Lower bounds from spin-reflection positivity for an open chain of 9 sites in the extended Hubbard model

The nine sites have one orbital each, and the eight bonds are 1–2–…–9. The Hamiltonian is H = −t Σ hᵢⱼ + U Σ nᵢ↑nᵢ↓ + V Σ (nᵢ − 1)(nⱼ − 1), where hᵢⱼ = Σσ (c†ᵢσ cⱼσ + h.c.) hops along a bond. Here t = 1, U = 2 and V = 0.5 on the bonds, so energies are in units of t.

E(M) is the lowest energy of this finite lattice model with nine electrons and Sᶻ = M, that is, with total spin at least M. We certify these energies and the spin gap.

Bounds are rounded outwards (lower ones down, upper ones up), unless marked ≈. Differences and percentages come from the printed numbers, and errors marked < are rounded up.

Sites 1, 3, 5, 7 and 9 form one sublattice, against four in the other, and we start from half the difference, M = 1/2. Exchange particles and holes for the down spins, with a sign on one sublattice. A state becomes a 126×126 matrix W, indexed by the occupations a of five up electrons and b of five down holes. H acts as L(W) = TW + WT + D∘W, where T is the spinless hopping, ∘ multiplies entries, and D(a, b) = ½Σᵢⱼ Vᵢⱼ(aᵢ − bᵢ)(aⱼ − bⱼ) with Vᵢᵢ = 2. Moving one electron from site 1 to 2 costs D = 2 − 0.5 = 1.5. The matrix V has no eigenvalue below 1.04, so the cross term −a·Vb is minus a Gram matrix.

Replacing a Hermitian W by |W| can't raise that term and changes no other, so some lowest state has W₀ ⪰ 0 (Lieb). If W ≻ 0 and L(W) ⪰ eW, then E(1/2) tr(W₀W) = tr(W₀L(W)) ≥ e tr(W₀W). This matrix form of Barta's bound needs only 126×126 factorizations for 15,876 amplitudes. The one-electron levels are ±1.902, ±1.618, ±1.176, ±0.618 and 0. W = 1 has L(W) = 2T, so the lowest five give e ≈ 2×(−5.314) = −10.628. The best determinant found gives −7.22901 and a converged Lanczos vector −7.62829. Errors below are measured from the latter, as shares of the correlation energy between the two, 0.39928.

The matrix exp(−βT) is a projected spin-density-wave state, and multiplying its entries by exp(−gD), a Jastrow factor, keeps it positive. With tr W² = 1 and δ = 10⁻⁷ added to the diagonal, the largest e and the Rayleigh quotient bracket E(1/2) (a dash is below −100):

β | g = 0 | g = 0.05 | g = 0.1 | g = 0.2 | g = 0.3
0.3 | [−9.0, −4.3] | [−9.1, −4.1] | [−9.2, −3.9] | [−9.3, −3.4] | [−9.5, −3.0]
0.5 | [−8.40, −5.9] | [−8.47, −5.7] | [−8.56, −5.5] | [−8.8, −5.0] | [−9.0, −4.5]
0.7 | [−8.8, −6.76] | [−8.20, −6.65] | [−8.21, −6.5] | [−8.38, −6.1] | [−8.58, −5.6]
1.5 | [–, −7.29] | [−35, −7.40] | [−15.5, −7.47] | [−7.87, −7.45] | [−8.07, −7.26]
3 | [–, −7.19] | [−55, −7.36] | [−26, −7.48] | [−14.2, −7.590] | [−11.9, −7.52]
10 | [–, −7.13] | [−92, −7.30] | [−52, −7.43] | [−30, −7.553] | [−22, −7.51]

The best lower bound here, at β = 1.5 and g = 0.2, errs by 61%, and the best upper bound, at β = 3 and g = 0.2, by 9.6%. The latter state's own lower bound is worse than that of W = 1. Lanczos vectors grown from W = 1 needn't be positive, so δ is tuned for their lower bounds.

steps | least eigenvalue of W | δ | E(1/2) ≥ | error | E(1/2) ≤ | error
4 | −0.04 | 0.1 | −8.57 | 236% | −6.452 | 295%
8 | −0.009 | 0.1 | −8.02 | 98% | −7.555 | 18%
12 | −0.002 | 0.03 | −8.07 | 111% | −7.6240 | 1.1%
16 | −2×10⁻⁴ | 0.003 | −7.698 | 17% | −7.62821 | 0.020%
24 | −2×10⁻⁶ | 10⁻⁴ | −7.6314 | 0.78% | −7.62829 | <0.003%

After 60 Lanczos steps, W's eigenvalues begin 0.940, 0.184, 0.154, 0.120 and 0.111. With δ = 10⁻⁷ it proves −7.62831 ≤ E(1/2) ≤ −7.62829, in 0.04 s. Other sectors go the same way.

M | size of W | free electrons | E(M) ≥ | E(M) ≤ | E(M) − E(M − 1)
1/2 | 126 | −10.628 | −7.6284 | −7.6282 | –
3/2 | 84 | −9.392 | −6.6737 | −6.6736 | [0.9545, 0.9548]
5/2 | 36 | −7.040 | −4.9023 | −4.9022 | [1.7713, 1.7715]
7/2 | 9 | −3.804 | −2.5853 | −2.5852 | [2.3169, 2.3171]
9/2 | 1 | 0.000 | 0.0000 | 0.0000 | [2.5852, 2.5853]

So the ground state is a doublet, and the lowest state of higher spin is 0.9545 to 0.9548 above it, against 1.236 for free electrons.